Effective mass along ∇z from the ground state's density, in an orthorhombic lattice with space group Pmn2₁

In the infinite continuum, H = −∇² + (∇²√ρ)/√ρ has ground state √ρ, where

ρ = 1 − 0.2 C₁ − 0.4 C₂ + 0.2 C₃ − 0.3 C₄
C₁ = cos y
C₂ = cos x sin y
C₃ = cos x sin z
C₄ = sin y cos z

The coordinates are the phases of the reciprocal basis vectors, in which ∇² = ∂x² + 1.5∂y² + 2∂z². For small k along ∇z the lowest band is φ|k|². Bound φ = m/m*, which is also a mean-field condensate's superfluid fraction at this density.

Bounds are rounded outwards (lower ones down, upper ones up). Percentages come from the printed numbers.

For periodic u, the state √ρ exp(iκ(z + u)) has energy κ²J, where J = ⟨ρ|∇(z + u)|²⟩ is a mean over the cell. The best u is exact to order κ², so φ = min J/2. Subdividing the cell proves 0.2 ≤ ρ ≤ 1.8, so φ ≥ 0.2. By Cauchy–Schwarz, any conserved current also gives a lower bound. A uniform one gives φ ≥ 1/⟨1/ρ⟩ ≥ 0.88, and straight streamlines (Leggett) the mean of each line's harmonic mean, φ ≥ 0.96. At fixed z, ρ averages to 1, so no u(z) improves on φ ≤ 1.

Any u has a residual r = ∇·ρ∇(z + u), and correcting it would lower J by exactly ⟨r (−∇·ρ∇)⁻¹ r⟩. Replacing ρ there by its extremes puts the minimum between J − R/0.2 and J − R/1.8, where R = ⟨r (−∇²)⁻¹ r⟩. These 13 waves are needed, with −∇²f = tf:

wave | t | mean square
f₁ = cos x cos z | 3 | 1/4
f₂ = sin y sin z | 3.5 | 1/4
f₃ = cos x sin y | 2.5 | 1/4
f₄ = cos x sin z | 3 | 1/4
f₅ = sin y cos z | 3.5 | 1/4
f₆ = cos x cos y cos z | 4.5 | 1/8
f₇ = cos 2x sin y cos z | 7.5 | 1/8
f₈ = sin 2y sin z | 8 | 1/4
f₉ = sin 2z | 8 | 1/2
f₁₀ = cos x cos 2y sin z | 9 | 1/8
f₁₁ = cos x sin y cos 2z | 10.5 | 1/8
f₁₂ = cos 2x sin 2z | 12 | 1/4
f₁₃ = cos 2y sin 2z | 14 | 1/4

∇z·∇C₁ = 0, ∇z·∇C₂ = 0, ∇z·∇C₃ = 2 f₁ and ∇z·∇C₄ = −2 f₂. So u = 0 has r = 0.4 f₁ + 0.6 f₂ and R = 0.4²×(1/4)/3 + 0.6²×(1/4)/3.5 ≈ 0.03905, giving 0.902 ≤ φ ≤ 0.990, which gains nothing from below. Next vary u in f₁ and f₂.

−∇·(C₁∇f₁) = 3 f₆
−∇·(C₂∇f₁) = f₅ + 2 f₇
−∇·(C₃∇f₁) = f₉ + (3/2) f₁₂
−∇·(C₄∇f₁) = (1/2) f₃ + (5/2) f₁₁
−∇·(C₁∇f₂) = (5/2) f₈
−∇·(C₂∇f₂) = f₄ − (5/2) f₁₀
−∇·(C₃∇f₂) = (3/4) f₃ − (11/4) f₁₁
−∇·(C₄∇f₂) = f₉ − (7/4) f₁₃

With coefficients c₁ and c₂, J = 2 − 0.2 c₁ − 0.3 c₂ + 0.75 c₁² + 0.875 c₂². Near its minimum, u = 0.13 f₁ + 0.17 f₂ has J ≈ 1.96096 and
r = 0.01 f₁ + 0.005 f₂ − 0.006 f₃ + 0.068 f₄ + 0.052 f₅ + 0.078 f₆ + 0.104 f₇ + 0.085 f₈ + 0.025 f₉ − 0.17 f₁₀ + 0.191 f₁₁ − 0.039 f₁₂ − 0.08925 f₁₃.
Then R ≈ 0.00222 (its largest parts being 20% from f₁₁, 18% from f₁₀ and 17% from f₄), so 0.9749 ≤ φ ≤ 0.9799. The best u has the symmetry of ∇z·∇ρ, and all such waves up to a cutoff give:

symmetrized waves in u | J/2 ≤ | φ ≥ | φ ≤ | width/(1 − φ) | time
6 with t ≤ 3.5 | 0.9802 | 0.9757 | 0.9797 | 19% | 1 ms
18 with t ≤ 8 | 0.9799 | 0.9769 | 0.9795 | 12% | 5 ms
43 with t ≤ 15 | 0.97917 | 0.97890 | 0.97914 | 1.1% | 1 ms
101 with t ≤ 27 | 0.979098 | 0.979068 | 0.979095 | 0.13% | 2 ms
224 with t ≤ 48 | 0.9790896 | 0.9790874 | 0.9790894 | 0.0096% | 8 ms
499 with t ≤ 82.5 | 0.97908895 | 0.97908884 | 0.97908894 | 0.00048% | 32 ms

So 1.02135767 ≤ m*/m ≤ 1.02135778. Second order in ρ − 1 gives 1 − 0.03905/2, which is provably too high, by about 6.6% of 1 − φ. Along ∇x, φ lies in [0.9795, 0.9796], so that direction is lighter. Along ∇y, φ lies in [0.9424, 0.9425], so that direction is heavier.

Changing the modulation gives:

ρ | second order | certified φ
1 − 0.1 C₁ − 0.2 C₂ + 0.1 C₃ − 0.15 C₄ | 0.9951 | [0.9950, 0.9951]
1 − 0.4 C₂ + 0.2 C₃ − 0.3 C₄ | 0.9805 | [0.9793, 0.9794]
1 − 0.2 C₁ + 0.2 C₃ − 0.3 C₄ | 0.9805 | [0.9799, 0.9800]
1 − 0.2 C₁ − 0.4 C₂ − 0.3 C₄ | 0.9871 | [0.9863, 0.9864]
1 − 0.2 C₁ − 0.4 C₂ + 0.2 C₃ | 0.9933 | [0.9929, 0.9930]